Classical spins with pseudo-dipolar terms on the trillium lattice, with J₁, P₁ and J₃

The infinite trillium lattice has sites (2,1,−1), (0,0,0), (−1,2,1), (1,−1,2), repeated with periods (4,0,0), (0,4,0) and (0,0,4), with metric R² = x² + y² + z². Each site has a classical unit vector S in three dimensions, and each pair of class 1 has the energy J₁ S·S′ + P₁(n·S)(n·S′) and each pair of class 3 has the energy J₃ S·S′. For the separation (x, y, z) from S to S′, n is the shortest integer vector along it.

class | R² | example | pairs per site
1 | 6 | (2,1,−1) to (0,0,0) | 3
3 | 16 | (0,0,0) to (4,0,0) | 3

Bound the ground-state energy per site, E₀, for (J₁, P₁, J₃) = (−6, −2, −1), (−5, 2, 1), (−4, 1, −1) and (3, −1, 2).

Decimal bounds are rounded outwards (lower ones down, upper ones up). Gaps come from the printed bounds.

The Luttinger–Tisza method relaxes |S| = 1 on every site to ⟨|S|²⟩ = 1 on average. The energy is then a quadratic form in Fourier modes, so E₀ ≥ min λ(k), where λ is the lowest eigenvalue of Λ = ½ Σ M e^(ik·r), summed over the separations r from one sublattice to another, with M the matrix of a bond S·MS′. Here k·r = ux + vy + wz, and the sublattices are those of (0,0,0), (1,−1,2), (2,1,−1) and (−1,2,1). The entries of Λ are too long to list.

Symmetric points of the zone, with some exact eigenvalues, are:
k₁ = (0°, 0°, 0°): 3J₃ − J₁ − 5P₁ (×3), P₁ + 3J₃ − J₁ (×2), 4P₁ + 3J₃ − J₁, and six more
k₂ = (45°, 0°, 0°)
k₃ = (45°, 45°, 0°): −J₁ − 2P₁ − J₃ (×2), and ten more
k₄ = (45°, 45°, 45°): 4P₁ − 3J₃ (×4), and eight more

For (−6, −2, −1), the largest singular value of M is 18 in class 1 and 1 in class 3, so term by term E₀ ≥ −3·18 − 3·1 = −57.
In floating point, λ = −33.189620, −17.703252, −15.904554, −5 at the symmetric points. The least found is −33.189621, at k = (0°, 0°, 0°). A grid of N steps along each reciprocal period misses at most B(2π/N)²/8, where B sums bounds on Λ's second derivatives in those phases. With B = 99/4, the grids N = 8, 64, 8192 (refined only where needed, in interval arithmetic) have the least λ = −33.189620, −33.189620, −33.189621, and so prove E₀ ≥ −35.1, −33.220, −33.1897, in 2 s.
Noncoplanar spins with periods (4,0,0), (0,4,0), (0,0,4), pointing along [−95,−95,1996] at (0,0,0); [−95,95,1996] at (3,2,1); [95,95,1996] at (1,3,2); [95,−95,1996] at (2,1,3), have energies per site, coupling by coupling, of (−17.89176, −12.29786, −3) and E ≤ −33.1896. So −33.1897 ≤ E₀ ≤ −33.1896. Relative to the size of the upper bound, the gaps were 72% (terms) and 0.00030% (Luttinger–Tisza, all from the grid and rounding).

For (−5, 2, 1), the largest singular value of M is 7 in class 1 and 1 in class 3, so term by term E₀ ≥ −3·7 − 3·1 = −24.
Here λ = −2, −7.8336, −13.6632, −13.9282 at the symmetric points. The least found is −14.9074, at k = (45°, 45°, 30.6°). With B = 117/8, the grids N = 8, 64, 8192 have the least λ = −14.8661, −14.9069, −14.90736, and so prove E₀ ≥ −16.0, −14.925, −14.9074, in 10 s.
Noncoplanar spins, optimized in the 16-site cell with periods (4,4,0), (4,−4,0), (4,0,8) (directions not listed), have energies (−2.18959, −10.30200, −2) and E ≤ −14.4915. So −14.9074 ≤ E₀ ≤ −14.4915. The gaps were 66% (terms) and 2.9% (Luttinger–Tisza).

For (−4, 1, −1), the largest singular value of M is 4 in class 1 and 1 in class 3, so term by term E₀ ≥ −3·4 − 3·1 = −15.
Here λ = −9.2749, −5.8193, −6.5569, −2.4641 at the symmetric points. The least found is −9.2765, at k = (0.6°, 0°, 0°). With B = 75/8, the grids N = 8, 64, 8192 have the least λ = −9.27492, −9.27492, −9.2765, and so prove E₀ ≥ −10.00, −9.2863, −9.2766, in 4 s.
Noncoplanar spins with periods (4,0,0), (0,4,0), (0,0,4), pointing along [270,1963,270] at (0,0,0); [−270,1963,−270] at (3,2,1); [270,1963,−270] at (1,3,2); [−270,1963,270] at (2,1,3), have energies (−11.4167, 5.1418, −3) and E ≤ −9.2749. So −9.2766 ≤ E₀ ≤ −9.2749. The gaps were 62% (terms) and 0.018% (Luttinger–Tisza).

For (3, −1, 2), the largest singular value of M is 3 in class 1 and 2 in class 3, so term by term E₀ ≥ −3·3 − 3·2 = −15.
Here λ = −1, −3.3682, −7, −10 at the symmetric points. The least found is −10, at k₄. With B = 93/8, the grids N = 8, 64, 8192 each have the least λ = −10, and so prove E₀ ≥ −10.90, −10.015, −10.0001, in 0.7 s.
Noncoplanar spins, optimized in the 8-site cell with periods (4,4,0), (4,0,4), (0,4,4) (directions not listed), have energies (0, −3.64917, −6.00000) and E ≤ −9.6491. So −10.0001 ≤ E₀ ≤ −9.6491. The gaps were 55% (terms) and 3.6% (Luttinger–Tisza).